Ground-state energy in 16 dimensions of jellium with the inverse-cube repulsion 1/r³

Identical classical particles lie in 16 dimensions at mean density 1, with the pair energy v(r) = 1/r³. A uniform neutralizing background removes the k = 0 Fourier component. Bound e₀, the infimum of the energy per particle e over all periodic configurations, with any cell and any number of particles in it.

Bounds are rounded outwards (lower ones down, upper ones up). Gaps come from the printed bounds.

The potential is a mixture of Gaussians, v = ∫ exp(−τr²) dμ with dμ = τ^(1/2) dτ/Γ(3/2). Each is positive and has a positive transform, so it contributes at least the larger of 0 and [(π/τ)⁸ − 1]/2, before the background is subtracted. So split v at τ = π into the narrow part s = Γ(3/2, πr²)/(Γ(3/2) r³) and the wide part w, with ŵ(k) = ∫₀^π (π/τ)⁸ exp(−π²k²/τ) dμ. Poisson summation gives
e = b + ½ Σ n s(r) + ½ Σ m ŵ(k),
where n is the mean number of partners at distance r, m ≥ 0 is the Bragg intensity at |k| > 0 (1 for each reciprocal vector of a lattice), and transforms use exp(−2πik·x). Both sums are nonnegative, as in Onsager's argument, so e₀ ≥ b = [−ŝ(0) − w(0)]/2 ≈ (−0.96664 − 4.18879)/2, which rounds down to −2.57772.

Crystals, with both sums taken over all shells and their tails bounded:
crystal | first two r (n) | ½ Σ n s | first two k (m) | ½ Σ m ŵ | e, at most
Barnes–Wall | 1.682 (4320), 2.06 (61440) | 0.2489 | 1.682 (4320), 2.06 (61440) | 0.4833 | −1.8455
D₁₆⁺ | 1.414 (480), 2 (61920) | 0.53875 | 1.414 (480), 2 (61920) | 1.44679 | −0.5921
D₁₆* | 1.044 (32), 1.477 (480) | 1.4030 | 1.354 (480), 1.915 (29152) | 2.9439 | 1.7692
D₁₆ | 1.354 (480), 1.915 (29152) | 0.9748 | 1.044 (32), 1.477 (480) | 9.5579 | 7.9550
ℤ¹⁶ | 1 (32), 1.414 (480) | 2.2174 | 1 (32), 1.414 (480) | 17.5303 | 17.1700

The sums can't both be small. For any radial Schwartz function g, Σ n g(r) − Σ m ĝ(k) = ĝ(0) − g(0), so g ≤ s and ĝ ≥ −ŵ give Cohn and Kumar's bound e₀ ≥ b + [ĝ(0) − g(0)]/2. One shell, the same in r and k, satisfies this identity for every cubic in x = πr² times e⁻ˣ if x² − 15x + 45 = 0 and n = m = eˣ/((1/4)x − 1). The larger root is x = 10.85, so r = 1.8588 and n = 30199. A cubic can thus gain at most (30199/2)(1.168×10⁻⁵ + 2.016×10⁻⁵), which rounds up to 0.481. With x = πr² and y = πk², the transform takes x, x², x³ times e⁻ˣ to 8 − y, 72 − 18y + y², 720 − 270y + 30y² − y³ times e⁻ʸ. So
g = (−0.762 − 0.0376x + 0.0448x² − 0.00276x³) e⁻ˣ has
ĝ = (0.1756 − 0.0236y − 0.038y² + 0.00276y³) e⁻ʸ.
Interval arithmetic proves both inequalities for this pair, which gains 0.4688: e₀ ≥ −2.11.

Optimized polynomials, verified in the same way. Gaps are relative to the correlation energy, 1.846, by which the upper bound undercuts the 0 of uncorrelated particles. The shells (uncertified) are the first with a weight over 0.001 in the relaxed optimum, the cheapest n, m ≥ 0 that obey Poisson's formula to that degree. No configuration need have them.
degree | r (n) | k (m) | lower bound | gap | seconds
3 | 1.859 (3.02×10⁴) | 1.859 (3.02×10⁴) | −2.097 | 14% | 0.05
7 | 1.778 (1.29×10⁴), 2.38 (1.06×10⁶) | 1.778 (1.29×10⁴), 2.38 (1.06×10⁶) | −1.980 | 7.3% | 0.08
11 | 1.753 (9825), 2.288 (4.75×10⁵) | 1.753 (9825), 2.288 (4.75×10⁵) | −1.9434 | 5.3% | 0.09
19 | 1.741 (8620), 2.243 (3.16×10⁵) | 1.741 (8620), 2.243 (3.16×10⁵) | −1.9273 | 4.4% | 0.1
31 | 1.739 (8439), 2.235 (292911) | 1.74 (8439), 2.235 (292911) | −1.9259 | 4.4% | 0.2
So −1.9259 ≤ e₀ ≤ −1.8455.

On the Barnes–Wall crystal, the slack n (s − g)/2 or m (ŵ + ĝ)/2 of the last g is shared as 13.3% at r = 1.682, 23.7% at r = 2.06, 6.7% at r = 2.378, 18.8% at k = 1.682, 27.0% at k = 2.06, 7.1% at k = 2.378 and 3.4% farther out.